Local energies of the spin-(1, ½) XXZ chain with a staggered field along z

Each cell n ∈ ℤ has spins aₙ and bₙ of lengths 1 and ½ (ħ = 1), and

H = Σₙ [aˣₙbˣₙ + aʸₙbʸₙ + bˣₙaˣₙ₊₁ + bʸₙaʸₙ₊₁ + 0.5 (aᶻₙbᶻₙ + bᶻₙaᶻₙ₊₁ + aᶻₙ) − 0.5 bᶻₙ].

Bound the ground-state energy per cell, e, by Barta's inequality with Jastrow functions.

Bounds are rounded outwards (lower ones down, upper ones and ⟨H⟩ up), but a fraction's decimal after ≈ is rounded to the nearest. Gaps come from the printed bounds.

Turning every aₙ by π about z leaves no positive off-diagonal element. The ground state is then nonnegative, so for any ψ > 0, e is an average of the local energy Hψ/ψ per cell over configurations, and at least its minimum. For spins of length s and z component m, put ψ = φ Π √binomial(2s, s + m). A step from m to m ± 1 then contributes s ∓ m in place of a square root. A pattern lists the sites in the order a₁, b₁, a₂, … and repeats. In patterns, +, 0 and − are m = 1, 0 and −1.

For φ = 1 the local energy is 0.75 on +↑, −1.75 on +↓, −1.25 on 0↑, −0.75 on 0↓, −3.25 on −↑ and −2.25 on 0↑−↑, and a search of all patterns finds nothing lower than −3.25.

For φ = Πₙ u^(bᶻₙ) v^((aᶻₙ)²), lowering aᶻₙ and raising bᶻₙ multiplies φ by u v^(−2aᶻₙ + 1); lowering bᶻₙ and raising aᶻₙ₊₁, by u⁻¹ v^(2aᶻₙ₊₁ + 1) (with the values before the move).

pattern | local energy | at u = 3/2, v = 3/2
+↑ | 0.75 | 0.7500
+↓ | 0.25 − 2uv⁻¹ | −1.7500
0↑ | −0.25 − u⁻¹v | −1.2500
0↓ | 0.25 − uv | −2.0000
−↑ | −1.25 − 2u⁻¹v⁻¹ | −2.1389
+↓0↓ | 0.25 − uv⁻¹ − 0.5uv | −1.8750

Each piece of the local energy depends on at most two consecutive spins, so a configuration is a path through overlapping words, and the lowest is a cycle. The table shows a few, including the lowest from a search of them all, the pattern −↑, so e ≥ −77/36 ≈ −2.1389.

For φ = Πₙ u^(bᶻₙ) v^(2 (aᶻₙbᶻₙ + bᶻₙaᶻₙ₊₁)), lowering aᶻₙ and raising bᶻₙ multiplies φ by u v^(−2bᶻₙ₋₁ + 2aᶻₙ + 2aᶻₙ₊₁ − 1); lowering bᶻₙ and raising aᶻₙ₊₁, by u⁻¹ v^(−2aᶻₙ − 2aᶻₙ₊₁ + 2bᶻₙ₊₁ − 1).

pattern | local energy | at u = 5/3, v = 4/5
+↑ | 0.75 | 0.7500
+↓ | 0.25 − 2uv⁴ | −1.1153
0↑ | −0.25 − u⁻¹ | −0.8500
0↓ | 0.25 − u | −1.4167
−↑ | −1.25 − 2u⁻¹v⁴ | −1.7415
+↑−↓ | −0.5(u⁻¹v⁻² + uv⁻²) | −1.7708
0↑−↓ | −0.25 − 0.75u⁻¹ − 0.25uv⁻⁴ | −1.7173

With words of four spins, the search finds no cycle below the pattern +↑−↓, so e ≥ −85/48 ≈ −1.7708.

A matrix-product state of bond dimension 32 gives e ≤ −1.6801. Each row below optimizes one factor for every product of z components of its type, but for the conserved total, whose factor affects only ⟨H⟩ and is tuned for that. Distances count places in the order above. The factors printed above were simplified, so a row of the same type can do better. A gap is the distance to −1.6801 as a fraction of |e| ≈ 1.6801.

products | factors | e ≥ | gap | some lowest patterns | ⟨H⟩ in ψ | time without ⟨H⟩
one site | 2 | −2.101 | 25% | 0↓, −↑ | −1.095 | 0.01 s
pairs, distance ≤ 1 | 4 | −1.752 | 4.3% | −↑, +↑−↓, +↓−↑ | −1.452 | 0.02 s
pairs, distance ≤ 2 | 6 | −1.723 | 2.6% | −↑, 0↑0↓, 0↑−↑0↓ | −1.469 | 0.02 s
pairs, distance ≤ 3 | 8 | −1.717 | 2.2% | −↑, +↑−↑−↓, +↓−↑−↑ | −1.488 | 0.06 s
pairs, distance ≤ 4 | 10 | −1.714 | 2.0% | −↑, 0↑0↓−↓, 0↑−↑0↓ | −1.503 | 0.2 s
degree ≤ 4, distance ≤ 1 | 6 | −1.736 | 3.3% | +↓, −↑, 0↑0↓ | −1.428 | 0.03 s
degree ≤ 4, distance ≤ 2 | 16 | −1.713 | 2.0% | 0↓, −↑, +↓−↓ | −1.502 | 0.08 s

So local energies and that state give −1.713 ≤ e ≤ −1.6801. The lower bound comes from the optimized factors of the row “degree ≤ 4, distance ≤ 2”, by a separate certificate that is not printed. For comparison, locally translation-invariant density matrices on seven spins give e ≥ −1.6813 (1 s), a gap of 0.0012, which is 27 times narrower than the 0.0329 of local energies. Altogether, with those density matrices, −1.6813 ≤ e ≤ −1.6801.